Temple and Schur bounds for Mn₂Cu₂ as a three-armed star

Sites 1, 3 are Mn²⁺ (s = 5/2); sites 2, 4 are Cu²⁺ (s = 1/2). H = Σ J Sᵢ·Sⱼ over 3 bonds (model values, cm⁻¹):
J = 30 on 1–2
J = 12 on 1–4
J = 2 on 1–3
Bound E(S), the lowest energy of total spin S, and find the ground state's spin.

Bounds are rounded outwards (lower ones down, upper ones up), and the squared elements w and the terms of Schur's sum are rounded up. Errors and differences come from the printed numbers.

With S(…) summing spins, H is H₀ = 30 S₁·S₂ + 12 S(1,2)·S₄ + 2 S(1,2,4)·S₃ plus V = −2 S₂·S₃ − 12 S₂·S₄ − 2 S₃·S₄. If S(1,2) and S(1,2,4) have spins a and b, H₀ has Kambe's levels ε = 9 a(a+1) + 5 b(b+1) + S(S+1) − 155.75. Piece by piece,
  −2 S₂·S₃ ≥ −2×(1/2)×(5/2) = −2.5
  −12 S₂·S₄ ≥ −12×(1/2)×(1/2) = −3
  −2 S₃·S₄ ≥ −2×(5/2)×(1/2) = −2.5
So V ≥ −2.5 − 3 − 2.5 = −8.

By Weyl, a sector's nth level is at least its nth ε − 8; ρ is this bound for n = 2. Its first Kambe state has ⟨H⟩ = η ≥ E, where each bond of V adds J × projection factors × the dot product of the groups it joins. V's squared elements w to other states follow from 6j symbols, and only nonzero ones are listed. Temple gives E ≥ η − Σw/(ρ − η) if η < ρ. The Schur complement gives E ≥ L if L < ρ and Σ w/(ε − 8 − L) ≤ η − L.

S = 1, 4 multiplets: (a, b) = (2, 3/2) at ε = −81, (2, 5/2) at −56, (3, 5/2) at −2, (3, 7/2) at 33.
  η = −81 − 2×(−1/5)×(−21/4) − 12×(−1/6)×(−3/2) − 2×(−1/5)×(−21/4) = −88.2, and ρ = −64.
  To (2, 5/2) at −56: w = (−2 − 6×2)²×7/450 < 3.0489
  To (3, 5/2) at −2: w = 2²×49/90 < 2.1778
  Temple: E ≥ −88.2 − 5.2267/24.2 ≥ −88.416.
  Schur: L = −88.353 works, as 3.0489/24.353 + 2.1778/78.353 ≤ 0.1252 + 0.0278 = 0.153 ≤ 0.153.

S = 2, 4 multiplets: (a, b) = (2, 3/2) at ε = −77, (2, 5/2) at −52, (3, 5/2) at 2, (3, 7/2) at 37.
  η = −77 − 2×(−1/5)×(−13/4) − 12×(−1/6)×(−3/2) − 2×(−1/5)×(−13/4) = −82.6, and ρ = −60.
  To (2, 5/2) at −52: w = (−2 − 6×2)²×1/25 = 7.84
  To (3, 5/2) at 2: w = 2²×7/5 = 5.6
  Temple: E ≥ −82.6 − 13.44/22.6 ≥ −83.195.
  Schur: L = −83.014 works, as 7.84/23.014 + 5.6/77.014 ≤ 0.3407 + 0.0728 = 0.4135 ≤ 0.414.

Diagonalization certifies −88.319233 ≤ E(1) ≤ −88.319232. Errors from that upper end, relative to η − E ≈ −88.2 + 88.319232 = 0.119232, with Schur and Ritz keeping the lowest Kambe states exactly:
  Weyl: ≥ −89 (571%)
  Temple: ≥ −88.416 (81%)
  1 state: ≥ −88.353 (28%), ≤ −88.2 (100%)
  2 states: ≥ −88.3247 (4.6%), ≤ −88.286 (28%)
  3 states: ≥ −88.319239 (<0.01%), ≤ −88.319173 (0.049%)
Second-order perturbation theory, −88.2 − 3.0489/25 − 2.1778/79 ≈ −88.350, is too low by 26% of η − E.

For other spins Weyl gives E(3) ≥ −79 from (2, 3/2), E(4) ≥ −71 from (2, 3/2), E(0) ≥ −66 from (2, 5/2), and no less for the rest. So S = 1 is lowest, by between −83.014 + 88.319232 = 5.305232 and −82.6 + 88.319233 = 5.719233 cm⁻¹.